Three strictly correlated electrons in a nanocrystal of 13 cubes

In continuous space, the density ρ is constant on unit cubes, listed with their lowest corners: A (2,2,0) 0.1, B (0,2,1) 0.3, C (1,2,1) 0.2, D (2,2,1) 0.15, E (3,2,1) 0.15, F (2,3,1) 0.3, G (1,2,2) 0.35, H (3,0,3) 0.35, J (2,1,3) 0.25, K (3,1,3) 0.2, L (1,2,3) 0.3, M (2,2,3) 0.25, P (2,3,3) 0.1. Pairs at distance d repel with w = 1/√(d² + 1). V is the least mean repulsion of any plan, a joint distribution of the 3 positions with density ρ.

Bounds on V are rounded outwards (lower ones down, upper ones up), and the constant κ is rounded up. Gaps come from the printed numbers.

With ∫rρ = (6.75, 6.75, 7.65) and ∫r²ρ = 58.20, the mean d² of a pair is at most (58.20 − 149.65/3) ≈ 8.32, which would need a fixed centre of mass. As w is falling and convex in d², V ≥ 0.982.

A plan on cell centres becomes a continuous one, with the same distances, when all particles slide together across their cells. This one gives V ≤ 1.122:
probability | cells | d² | repulsion, rounded
0.1 | AGJ | 5, 10, 3 | 0.4082 + 0.3015 + 0.5000 = 1.2097
0.05 | BDM | 4, 8, 4 | 0.4472 + 0.3333 + 0.4472 = 1.2277
0.15 | BEM | 9, 8, 5 | 0.3162 + 0.3333 + 0.4082 = 1.0577
0.1 | BJP | 9, 9, 4 | 0.3162 + 0.3162 + 0.4472 = 1.0796
0.05 | CHM | 12, 5, 5 | 0.2774 + 0.4082 + 0.4082 = 1.0938
0.15 | CKL | 9, 4, 5 | 0.3162 + 0.4472 + 0.4082 = 1.1716
0.1 | DHL | 9, 5, 8 | 0.3162 + 0.4082 + 0.3333 = 1.0577
0.15 | FGH | 3, 14, 9 | 0.5000 + 0.2582 + 0.3162 = 1.0744
0.05 | FGJ | 3, 8, 3 | 0.5000 + 0.3333 + 0.5000 = 1.3333
0.05 | FGK | 3, 9, 6 | 0.5000 + 0.3162 + 0.3780 = 1.1942
0.05 | FHL | 14, 6, 8 | 0.2582 + 0.3780 + 0.3333 = 0.9695

For a lower bound, take any plan and round each coordinate up or down at random, independently and without bias, to a mesh of spacing h. That adds a variance of h²/6 on average, so if w″ ≤ κ the repulsion rises by at most κh²/6 for each pair and axis, or 3κh²/2 in all. Here w″ peaks at d² = 1.5, and κ = 0.203 suffices. Whatever the plan, each cell's weight goes equally to its corners, giving node occupations m. So for any potential u on the nodes, the rounded plan costs at least the mesh bound, Σmu + min(repulsion − Σu), minimized over all their configurations. For h = 1, with an optimal u rounded:
y = 2, z = 0, x = 2, 3: m = 0.0125, 0.0125; u = 0.102, 0.087
y = 3, z = 0, x = 2, 3: m = 0.0125, 0.0125; u = 0.099, 0.081
y = 2, z = 1, x = 0, 1, 2, 3, 4: m = 0.0375, 0.0625, 0.05625, 0.05, 0.01875; u = 0.089, 0.209, 0.274, 0.231, 0.112
y = 3, z = 1, x = 0, 1, 2, 3, 4: m = 0.0375, 0.0625, 0.09375, 0.0875, 0.01875; u = 0.085, 0.206, 0.264, 0.228, 0.108
y = 4, z = 1, x = 2, 3: m = 0.0375, 0.0375; u = 0.154, 0.132
y = 2, z = 2, x = 0, 1, 2, 3, 4: m = 0.0375, 0.10625, 0.0875, 0.0375, 0.01875; u = 0.161, 0.326, 0.45, 0.367, 0.191
y = 3, z = 2, x = 0, 1, 2, 3, 4: m = 0.0375, 0.10625, 0.125, 0.075, 0.01875; u = 0.153, 0.32, 0.433, 0.344, 0.176
y = 4, z = 2, x = 2, 3: m = 0.0375, 0.0375; u = 0.246, 0.203
y = 0, z = 3, x = 3, 4: m = 0.04375, 0.04375; u = 0.109, 0.04
y = 1, z = 3, x = 2, 3, 4: m = 0.03125, 0.1, 0.06875; u = 0.298, 0.264, 0.14
y = 2, z = 3, x = 1, 2, 3, 4: m = 0.08125, 0.14375, 0.0875, 0.025; u = 0.331, 0.461, 0.388, 0.208
y = 3, z = 3, x = 1, 2, 3: m = 0.08125, 0.125, 0.04375; u = 0.301, 0.413, 0.346
y = 4, z = 3, x = 2, 3: m = 0.0125, 0.0125; u = 0.236, 0.212
y = 0, z = 4, x = 3, 4: m = 0.04375, 0.04375; u = 0.061, 0
y = 1, z = 4, x = 2, 3, 4: m = 0.03125, 0.1, 0.06875; u = 0.206, 0.181, 0.089
y = 2, z = 4, x = 1, 2, 3, 4: m = 0.0375, 0.1, 0.0875, 0.025; u = 0.202, 0.294, 0.251, 0.135
y = 3, z = 4, x = 1, 2, 3: m = 0.0375, 0.08125, 0.04375; u = 0.198, 0.275, 0.243
y = 4, z = 4, x = 2, 3: m = 0.0125, 0.0125; u = 0.165, 0.136
Rounded down, Σmu is 0.7815 and the minimum is 0.2063, with particles at (2, 2, 2), (2, 4, 2) and (3, 1, 4).

Finer meshes, with upper bounds from sliding plans across cells of side h (the best of which stands for V in gap/V), give
h | nodes | mesh bound | 3κh²/2, rounded up | V ≥ | V ≤ | gap/V | time
1 | 56 | 0.987 | 0.305 | 0.682 | 1.122 | 41% | 0.04 s
1/2 | 243 | 1.033 | 0.077 | 0.956 | 1.068 | 10% | 0.8 s
None of these lower bounds beats the first one, from the moments.

Averages over the finest plan (uncertified):
one electron in | the others' centre | nearest neighbour
A, around (2.5, 2.5, 0.5) | (2.3, 2.2, 3.1) | 2.4
B, around (0.5, 2.5, 1.5) | (2.7, 2.4, 2.7) | 2.6
C, around (1.5, 2.5, 1.5) | (2.7, 1.8, 3.5) | 2.3
D, around (2.5, 2.5, 1.5) | (2.0, 2.1, 3.2) | 2.2
E, around (3.5, 2.5, 1.5) | (1.5, 2.3, 2.7) | 2.5
F, around (2.5, 3.5, 1.5) | (2.2, 1.8, 3.0) | 2.2
G, around (1.5, 2.5, 2.5) | (2.9, 2.2, 2.5) | 2.1
H, around (3.5, 0.5, 3.5) | (1.9, 2.7, 2.5) | 2.8
J, around (2.5, 1.5, 3.5) | (1.9, 2.8, 1.9) | 2.3
K, around (3.5, 1.5, 3.5) | (1.7, 2.7, 2.1) | 2.5
L, around (1.5, 2.5, 3.5) | (2.7, 1.9, 2.3) | 2.3
M, around (2.5, 2.5, 3.5) | (2.0, 2.2, 1.9) | 2.2
P, around (2.5, 3.5, 3.5) | (2.1, 1.6, 2.5) | 2.2